Replacing the long-range repulsion in a C₁₂H₁₂ non-Kekulé diradical with one square by a short-range lower bound

The molecule is C₁₂H₁₂, with the SMILES [CH2]C(=C)C([CH2])=C(C=C)C1=CC=C1. Its 12 carbons, numbered in that order, have one π orbital each, and the 12 bonds are 1–2–3, 4–5, 6–7–8, 9–10–11–12, 2–4, 4–6, 6–9 and 9–12. The Hamiltonian is H = −t Σ hᵢⱼ + U Σ nᵢ↑nᵢ↓ + Σ Vᵢⱼ(nᵢ − 1)(nⱼ − 1), where hᵢⱼ = Σσ (c†ᵢσ cⱼσ + h.c.) hops along a bond. Here t = 2.4 eV and U = 11.26 eV. The geometry is idealized as flat, with bonds of 1.4 Å, regular rings, radial bonds from the rings and 120° angles in the chains; 1–2–4–5, 2–4–6–9, 4–6–7–8 and 4–6–9–10 are trans. The last sum has each pair of atoms once. At r Å apart, Vᵢⱼ is Ohno's form U/√(1 + (Ur/14.4)²) rounded to 0.01 eV, which at the shortest distances gives 7.59 eV at 1.40 Å, 6.11 eV at 1.98 Å and 5.25 eV at 2.425 Å.

E₀ is the lowest energy of this finite Pariser–Parr–Pople model with 12 π electrons. How much of the repulsion can a short-range model keep, while staying below it as an operator?

Bounds are rounded outwards (lower ones down, upper ones up), and the uniform repulsion W is rounded down. Errors come from the printed numbers.

Up to one-body terms the repulsion is ½Σᵢⱼ Vᵢⱼnᵢnⱼ, with Vᵢᵢ = U. Some of its rows are:
atom 1: 11.26, 7.59, 5.25, 5.25, 3.67, 4.68, 5.25, 3.67, 3.28, 2.65, 2.28, 2.65
atom 2: 7.59, 11.26, 7.59, 7.59, 5.25, 5.25, 4.68, 3.28, 3.67, 2.79, 2.50, 3.08
atom 3: 5.25, 7.59, 11.26, 5.25, 4.68, 3.67, 3.28, 2.51, 2.87, 2.27, 2.13, 2.60
atom 4: 5.25, 7.59, 5.25, 11.26, 7.59, 7.59, 5.25, 3.67, 5.25, 3.60, 3.24, 4.30
atom 5: 3.67, 5.25, 4.68, 7.59, 11.26, 5.25, 3.67, 2.87, 4.68, 3.30, 3.31, 4.70
atom 6: 4.68, 5.25, 3.67, 7.59, 5.25, 11.26, 7.59, 5.25, 7.59, 4.99, 3.98, 4.99

Put xᵢ = nᵢ − 1, so that Σxᵢ = 0; all eigenvalues below are on such neutral vectors. If V − W is positive semidefinite on them, dropping ½x·(V − W)x can only lower the energy. This is Onsager's argument, and it leaves the repulsion W and a one-body potential. The simpler model's ground state, tried in the full H, also gives an upper bound. A uniform on-site W can be as large as V's least eigenvalue, 1.672 eV, whose charge pattern is (0.08, −0.30, 0.10, 0.47, −0.15, −0.55, 0.24, −0.07, 0.44, −0.20, 0.14, −0.20). With W = 1.67 eV, the dropped term's mean in H's numerical ground state is spread over V's eigenvectors as follows.

eigenvalue v | ⟨x²⟩ along it | ½(v − 1.67)⟨x²⟩
1.672 | 0.6593 | 0.001
2.037 | 0.5535 | 0.102
2.483 | 0.5368 | 0.218
3.421 | 0.5522 | 0.483
4.070 | 0.4369 | 0.524
4.798 | 0.3004 | 0.470
5.462 | 0.2646 | 0.502
6.466 | 0.2670 | 0.640
9.581 | 0.1239 | 0.490
12.749 | 0.0872 | 0.483
20.059 | 0.0445 | 0.409

A small semidefinite program then chooses, for each of three ranges, a W that is positive semidefinite on neutral vectors and makes that mean nearly least, and V − W ⪰ 0 is checked exactly after rounding. The longest-ranged W is not shown. The table has each entry where some W isn't 0.

atom or pair | V | W on-site | W up to one bond
1 | 11.26 | 5.48 | 4.47
2 | 11.26 | 0.35 | 3.57
3 | 11.26 | 4.62 | 5.40
4 | 11.26 | 0.92 | 4.19
5 | 11.26 | 4.25 | 5.13
6 | 11.26 | 1.65 | 3.45
7 | 11.26 | 1.31 | 3.80
8 | 11.26 | 4.80 | 5.28
9 | 11.26 | 1.41 | 3.61
10 | 11.26 | 2.01 | 4.22
11 | 11.26 | 2.68 | 5.61
12 | 11.26 | 1.85 | 3.96
1–2 | 7.59 | 0 | 0.94
2–3 | 7.59 | 0 | 1.18
2–4 | 7.59 | 0 | 1.06
4–5 | 7.59 | 0 | 1.65
4–6 | 7.59 | 0 | 0.97
6–7 | 7.59 | 0 | 0.92
6–9 | 7.59 | 0 | 1.15
7–8 | 7.59 | 0 | 1.51
9–10 | 7.59 | 0 | 0.84
9–12 | 7.59 | 0 | 0.77
10–11 | 7.59 | 0 | 1.61
11–12 | 7.59 | 0 | 1.51

Each interacting model's energy is certified by Barta's inequality in Lieb's cone of spin-reflection-positive states, in about 17 s. The best determinant found, which breaks spin symmetry with |n↑ − n↓| up to 0.69, gives −22.168 eV, which is 1.394 eV above the last row's upper bound. Errors are measured from that bound, as shares of this correlation energy.

W | largest eigenvalue of V − W | dropped term's mean in H's state | Σ⟨nᵢ↑nᵢ↓⟩ in the simpler model | E₀ ≥ | E₀ ≤ | lower bound's error
none (Hartree) | 20.06 | 7.517 | degenerate | −33.062 | – | 681%
uniform on-site | 18.39 | 4.322 | 2.41 | −28.749 | −22.474 | 372%
on-site | 17.72 | 2.983 | 2.19 | −27.062 | −22.912 | 251%
up to one bond | 13.50 | 1.463 | 2.07 | −25.171 | −23.392 | 115%
up to two bonds | 6.69 | 0.828 | 2.00 | −24.454 | −23.485 | 64%
all of V | 0.00 | 0.000 | 1.91 | −23.563 | −23.562 | –

Cutting V off in the fluctuations x, while keeping the one-body potential, isn't safe. Taking U alone or U and the bonds' Vᵢⱼ as W leaves least eigenvalues of −9.59 and −11.55 eV in V − W, and gives energies of about −13.889 and −33.415 eV, the first of which is above E₀.